Five strictly correlated electrons in a row of three Gaussian dots

On a continuous line, the density ρ is a sum of normalized peaks, with weights 3 for exp(−x²), 1 for exp(−(x − 2)²) and 1 for exp(−0.5(x − 5)²). Pairs at distance d repel with w = exp(−d/5)/d. V is the least mean repulsion of any plan, a joint distribution of the five positions with density ρ.

Bounds on the repulsion are rounded outwards (lower ones down, upper ones up), but the terms of a sum to the nearest. Gaps come from the printed numbers.

Let N(x) be the mean number to the left of x. For falling, convex w, Seidl's plan is optimal (Colombo, De Pascale and Di Marino): draw t uniformly from (0, 1), and put the electrons where N(x) = t, t + 1, t + 2, t + 3 and t + 4. It keeps the count in every interval as steady as whole numbers allow. Here the electrons' territories meet at x = −0.30, 0.30, 1.21 and 3.24.

To bound its energy, cut t into K equal slices. Since w is convex, a pair's mean repulsion in a slice is at least w at its mean distance (Jensen), and at most the chord of w there, drawn across all distances that the positions' ranges allow (w at the least, if they are unbounded). For K = 5, with the chords from unrounded positions:
t | ranges of the positions | mean positions | repulsion ≥ | ≤
0 to 0.2 | −∞ to −1.06, −0.30 to −0.18, 0.30 to 0.43, 1.21 to 1.52, 3.24 to 4.16 | −1.3715, −0.2417, 0.3643, 1.3597, 3.7346 | 0.706 + 0.407 + 0.212 + 0.071 + 1.462 + 0.453 + 0.114 + 0.823 + 0.151 + 0.262 ≥ 4.66 | 5.53
0.2 to 0.4 | −1.06 to −0.79, −0.18 to −0.06, 0.43 to 0.58, 1.52 to 1.84, 4.16 to 4.75 | −0.912, −0.120, 0.502, 1.681, 4.469 | 1.078 + 0.533 + 0.230 + 0.063 + 1.420 + 0.387 + 0.087 + 0.670 + 0.114 + 0.205 ≥ 4.78 | 5.03
0.4 to 0.6 | −0.79 to −0.60, −0.06 to 0.06, 0.58 to 0.75, 1.84 to 2.18, 4.75 to 5.25 | −0.686, −0.001, 0.659, 2.010, 5.000 | 1.273 + 0.568 + 0.216 + 0.056 + 1.328 + 0.333 + 0.074 + 0.565 + 0.097 + 0.184 ≥ 4.69 | 4.91
0.6 to 0.8 | −0.60 to −0.44, 0.06 to 0.18, 0.75 to 0.95, 2.18 to 2.58, 5.25 to 5.84 | −0.516, 0.117, 0.844, 2.369, 5.532 | 1.392 + 0.560 + 0.195 + 0.049 + 1.189 + 0.283 + 0.063 + 0.483 + 0.084 + 0.168 ≥ 4.46 | 4.68
0.8 to 1 | −0.44 to −0.30, 0.18 to 0.30, 0.95 to 1.21, 2.58 to 3.24, 5.84 to ∞ | −0.372, 0.237, 1.074, 2.868, 6.400 | 1.454 + 0.518 + 0.161 + 0.038 + 1.011 + 0.225 + 0.047 + 0.389 + 0.065 + 0.140 ≥ 4.04 | 4.39

Averaging over the slices, with the last upper bound standing for V in gap/V:
K | V ≥ | V ≤ | gap/V | time
1 | 4.37 | no bound | – | 0.02 s
2 | 4.48 | 7.04 | 56% | 0.02 s
5 | 4.526 | 4.908 | 8.4% | 0.04 s
20 | 4.545 | 4.576 | 0.68% | 0.2 s
100 | 4.54680 | 4.54907 | 0.050% | 0.7 s
500 | 4.546936 | 4.547172 | 0.0052% | 3 s

The dual certificate is the Kantorovich potential u, whose slope at x is the leftward force from the other electrons when one is at x. With u(−∞) = 0, uncertified and from unrounded positions:
x | ρ | N(x) | the others | u′ | u
−1.5 | 0.18 | 0.051 | −0.3, 0.3, 1.3, 3.5 | 1.07 | 1.33
−1 | 0.62 | 0.236 | −0.2, 0.5, 1.6, 4.3 | 2.01 | 2.08
−0.5 | 1.3 | 0.719 | 0.1, 0.9, 2.4, 5.6 | 3.16 | 3.39
0 | 1.7 | 1.502 | −0.7, 0.7, 2.0, 5.0 | 0.41 | 4.50
0.5 | 1.4 | 2.298 | −0.9, −0.1, 1.7, 4.5 | −2.31 | 3.92
1 | 0.83 | 2.843 | −0.4, 0.2, 2.7, 6.0 | −1.67 | 2.88
1.5 | 0.62 | 3.189 | −1.1, −0.2, 0.4, 4.1 | −1.19 | 2.17
2 | 0.60 | 3.494 | −0.7, 0.0, 0.7, 5.0 | −0.79 | 1.69
2.5 | 0.46 | 3.766 | −0.5, 0.2, 0.9, 5.7 | −0.56 | 1.35
3 | 0.26 | 3.944 | −0.3, 0.3, 1.1, 6.6 | −0.40 | 1.11
3.5 | 0.19 | 4.050 | −1.5, −0.3, 0.3, 1.3 | −0.36 | 0.92
4 | 0.25 | 4.156 | −1.1, −0.2, 0.4, 1.4 | −0.28 | 0.76
4.5 | 0.35 | 4.308 | −0.9, −0.1, 0.5, 1.7 | −0.22 | 0.64
5 | 0.40 | 4.500 | −0.7, 0.0, 0.7, 2.0 | −0.19 | 0.54
5.5 | 0.35 | 4.691 | −0.5, 0.1, 0.8, 2.3 | −0.16 | 0.45
6 | 0.24 | 4.841 | −0.4, 0.2, 1.0, 2.7 | −0.14 | 0.37
6.5 | 0.13 | 4.933 | −0.3, 0.3, 1.1, 3.0 | −0.12 | 0.30
7 | 0.054 | 4.977 | −0.3, 0.3, 1.2, 3.1 | −0.10 | 0.25

Moving the peaks, with their shapes fixed (K = 200):
centres | V ≥ | V ≤
0, 1, 2.5 | 7.1787 | 7.1799
0, 1.5, 3.75 | 5.49852 | 5.49945
0, 3, 7.5 | 3.66687 | 3.66763
0, 4, 10 | 3.31521 | 3.31602